Pairing of 12 active neutrons in the orbits above ¹³²Sn: quasi-spin bounds

Above a frozen core, the model keeps four levels (f7/2, p3/2, p1/2, h9/2) at ε = 0, 0.9, 1.4, 1.6 MeV, with room for Ω = 4, 2, 1, 5 time-reversed pairs. All 12 neutrons are paired (seniority 0). With p_j pairs in level j, and S₊ = Σ S_j₊ creating a pair in any state,
H = 1.8 p₂ + 2.8 p₃ + 3.2 p₄ − G S₊S₋, G = 0.06 MeV.
Bound the lowest energy E in this sector.

Bounds are rounded outwards (lower ones down, upper ones up), and the terms that go into them to the safe side. Gaps come from the printed numbers, unless stated otherwise.

The levels are quasi-spins 2, 1, 1/2, 5/2, with S_j₊S_j₋ = p_j(Ω_j − p_j + 1). The Fermi sea p = (4, 2, 0, 0) gives E ≤ 3.6 − 0.06·(4·1 + 2·1) = 3.24. The total quasi-spin is ≤ 6, so its Casimir gives S₊S₋ ≤ 6·7 = 42 and E ≥ 3.6 − 0.06·42 = 1.08. The state φ that attains 42 fills each level to 1/2, and has energy (1/2)·22.4 − 2.52 ≤ 8.6800.

Schur complement. The state φ draws 6 of 12 places without replacement, so its energy variance is (6·6/11)·[65.52/12 − (22.4/12)²] ≤ 6.46546. Orthogonal to φ the quasi-spin is ≤ 5, so S₊S₋ ≤ 5·6 and H ≥ 3.6 − 0.06·30 = 1.8. The lower root of (8.68 − E)(1.8 − E) = 6.46546 gives E ≥ 0.9622.

Barta. No off-diagonal element of H is positive, so E is at least the least local energy Hψ/ψ of any ψ > 0. With the amplitude Π x_j^p_j on each placement of the 6 pairs, Hψ/ψ = Σ 2ε_j p_j − G[6 + (Σ p_j/x_j)(Σ (Ω_j − p_j) x_j)]. For x = 1, 0.95, 0.14, 0.14, the five lowest of the 28 fillings p and the highest are
(4, 2, 0, 0): 3.6 − 0.06·(6 + 6.10527·0.84) ≥ 2.9322
(4, 0, 1, 1): 6 − 0.06·(6 + 18.28572·2.46) ≥ 2.9410
(4, 1, 1, 0): 4.6 − 0.06·(6 + 12.19549·1.65) ≥ 3.0326
(0, 0, 1, 5): 18.8 − 0.06·(6 + 42.85715·5.9) ≥ 3.2685
(4, 0, 0, 2): 6.4 − 0.06·(6 + 18.28572·2.46) ≥ 3.3410
(0, 2, 0, 4): 16.4 − 0.06·(6 + 30.6767·4.28) ≥ 8.1622
So E ≥ 2.9322.

Two-level pieces. Write H as a sum of three pieces, each with one step of the spectrum and a share of G, so that E is at least the sum of their minima. With q pairs above level k, a piece is tridiagonal in q, for two quasi-spins that Perron–Frobenius makes maximal.
k | piece | quasi-spins | q | lowest ≥
1 | 1.8 q − 0.0006 S₊S₋ | 2, 4 | 2 to 6 | 3.58918
2 | 1 q − 0.0486 S₊S₋ | 3, 3 | 0 to 6 | −0.46334
3 | 0.4 q − 0.0108 S₊S₋ | 7/2, 5/2 | 0 to 5 | −0.15181
Piece 1 has diagonal (3.5892, 5.3856, 7.1844, 8.9856, 10.7892) and off-diagonal −0.0006·(√72, √120, √120, √72). Shifted by −3.58918, its pivots are 2.00×10⁻⁵, 0.500, 3.60, 5.40, 7.2 > 0.
Piece 2 has diagonal (−0.2916, 0.2224, 0.9308, 1.8336, 2.9308, 4.2224, 5.7084) and off-diagonal −0.0486·(6, 10, 12, 12, 10, 6). Shifted by 0.46334, its pivots are 0.172, 0.191, 0.155, 0.104, 0.123, 2.77, 6.1 > 0.
Piece 3 has diagonal (−0.1296, 0.184, 0.5408, 0.9408, 1.384, 1.8704) and off-diagonal −0.0108·(√60, √120, 12, √120, √60). Shifted by 0.15181, its pivots are 0.0222, 0.0207, 0.0167, 0.0881, 1.38, 2.0 > 0.
Summing all three, E ≥ 2.9740.

Pair vibrations (RPA). Close the lowest two levels, with six pairs and energy 3.6. Let b = S_j₋/√Ω_j above and S_j₊/√Ω_j below. Then b†b is at most the number of excitations and [b, b†] ≤ 1, so Bogoliubov's sum of squares for true bosons, if stable, still bounds H from below. The modes solve
4/z + 2/(z − 1.8) + 1/(2.8 − z) + 5/(3.2 − z) = 1/0.06.
At z = 2.01797 the left side is at most 1.98220 + 9.17558 + 1.27873 + 4.23002 < 1/0.06, so this chemical potential is stable, and the roots below that are ≤ 0.25205 and 2.01797. Their shifts from the closed levels give the zero-point energy, so E ≥ 3.6 − (0.25205 − 0) − (2.01797 − 1.8) ≥ 3.1299.

The projected BCS state (S₁₊ + 0.38 S₂₊ + 0.033 S₃₊ + 0.025 S₄₊)⁶|0⟩/6! has a squared norm of about 0.0224, the t⁶ coefficient of (1 + t)⁴ (1 + 0.1444 t)² (1 + 0.001089 t) (1 + 0.000625 t)⁵. It has ⟨p⟩ ≈ 3.98, 1.94, 0.0184, 0.0530 and, from unrounded values, Σ 2ε_j⟨p_j⟩ ≤ 3.721618 and ⟨S₊S₋⟩ ≥ 9.469974, so E ≤ 3.721618 − 0.06·9.469974 ≤ 3.15342. Barta's least and greatest local energies Hψ/ψ for a converged ψ > 0 (28 components, 10 ms) give 3.15191 ≤ E ≤ 3.15192, with ⟨p⟩ ≈ 3.98, 1.94, 0.0203, 0.0554. That upper bound is a gain of 0.08808 MeV on the sea, of which this projected state misses 1.7%.

The column G = 0.06 gives the gap from each lower bound above to 3.15192, as a share of that gain. The other two use their own gains, and retuned, unrounded bounds.
method | G = 0.015 | G = 0.06 | G = 0.24 | time
Casimir | 13075% | 2352% | 169% | <1 ms
Schur | 27902% | 2486% | 114% | <1 ms
Barta | 367% | 249% | 24% | 40 ms
two-level pieces | 134% | 202% | 14% | 50 ms
bosons | 2.1% | 25% | 94% | 40 ms